Bazley's bounds for two particles in a two-dimensional trap, with Rydberg-dressed repulsion

Two particles in ℝ² have H = ½(p₁² + p₂² + r₁² + r₂²) + V in oscillator units, with V = 100/(64 + r⁶) at distance r. E is the lowest level with relative angular momentum 0 (as for bosons) and an unexcited centre of mass.

Bounds are rounded outwards (lower ones down, upper ones up). Gaps come from the printed numbers.

Write the state as f(r) times the free exp(−r²/4). On f, H = 2 + K + V, and means ⟨…⟩ have the weight r exp(−r²/2). Here Krᵏ = k rᵏ − k² rᵏ⁻², so Kr² = −4 + 2r². ⟨Krᵏ⟩ = 0 gives ⟨r²⟩ = 2, ⟨r⁴⟩ = 8, ⟨r⁶⟩ = 48, ⟨r⁸⟩ = 384 and ⟨r¹⁰⟩ = 3840.

K has eigenfunctions f₀ = 1 and f₁ = 1 − (1/2)r², at 0 and 2, and ⟨f₁²⟩ = ⟨1 − r² + (1/4)r⁴⟩ = 1 − 2 + 2 = 1. If P projects on the first n, Schwarz's inequality gives Bazley's V ≥ P(PV⁻¹P)⁻¹P. K plus this smaller operator is an n × n matrix with all other levels untouched, so its levels are lower bounds. V⁻¹ = (64 + r⁶)/100 needs
⟨f₀|64 + r⁶|f₀⟩ = ⟨64 + r⁶⟩ = 64 + 48 = 112
⟨f₀|64 + r⁶|f₁⟩ = ⟨64 − 32r² + r⁶ − (1/2)r⁸⟩ = 64 − 64 + 48 − 192 = −144
⟨f₁|64 + r⁶|f₁⟩ = ⟨64 − 64r² + 16r⁴ + r⁶ − r⁸ + (1/4)r¹⁰⟩ = 688.
Normalized, V⁻¹ ≈ [[1.120, −1.440], [−1.440, 6.880]], which is inverted before rounding.
n = 1 gives the level 100/112 ≈ 0.893 < 2, so E − 2 ≥ 0.892.
For n = 2, inverting and adding K gives [[1.222, 0.256], [0.256, 2.199]], with lowest eigenvalue 1.7105 − √(0.4885² + 0.256²) ≈ 1.159 < 4, so E − 2 ≥ 1.158.

Rayleigh–Ritz in the same functions gives upper bounds. Here are the bounds on E − 2, with gaps relative to V's shift of this level, about 1.19.
n | lower | upper | gap
1 | 0.892 | 1.294 | 34%
2 | 1.158 | 1.196 | 3.2%
4 | 1.172 | 1.193 | 1.8%
8 | 1.19088 | 1.19174 | 0.072%
16 | 1.191661 | 1.191714 | 0.0045%
32 | 1.19171296 | 1.19171335 | 3.3×10⁻⁵%
Inner projections and Rayleigh–Ritz on 24 powers of r, odd ones included (0.25 s), give 1.19171314 ≤ E − 2 ≤ 1.19171335. Altogether 3.19171314 ≤ E ≤ 3.19171335.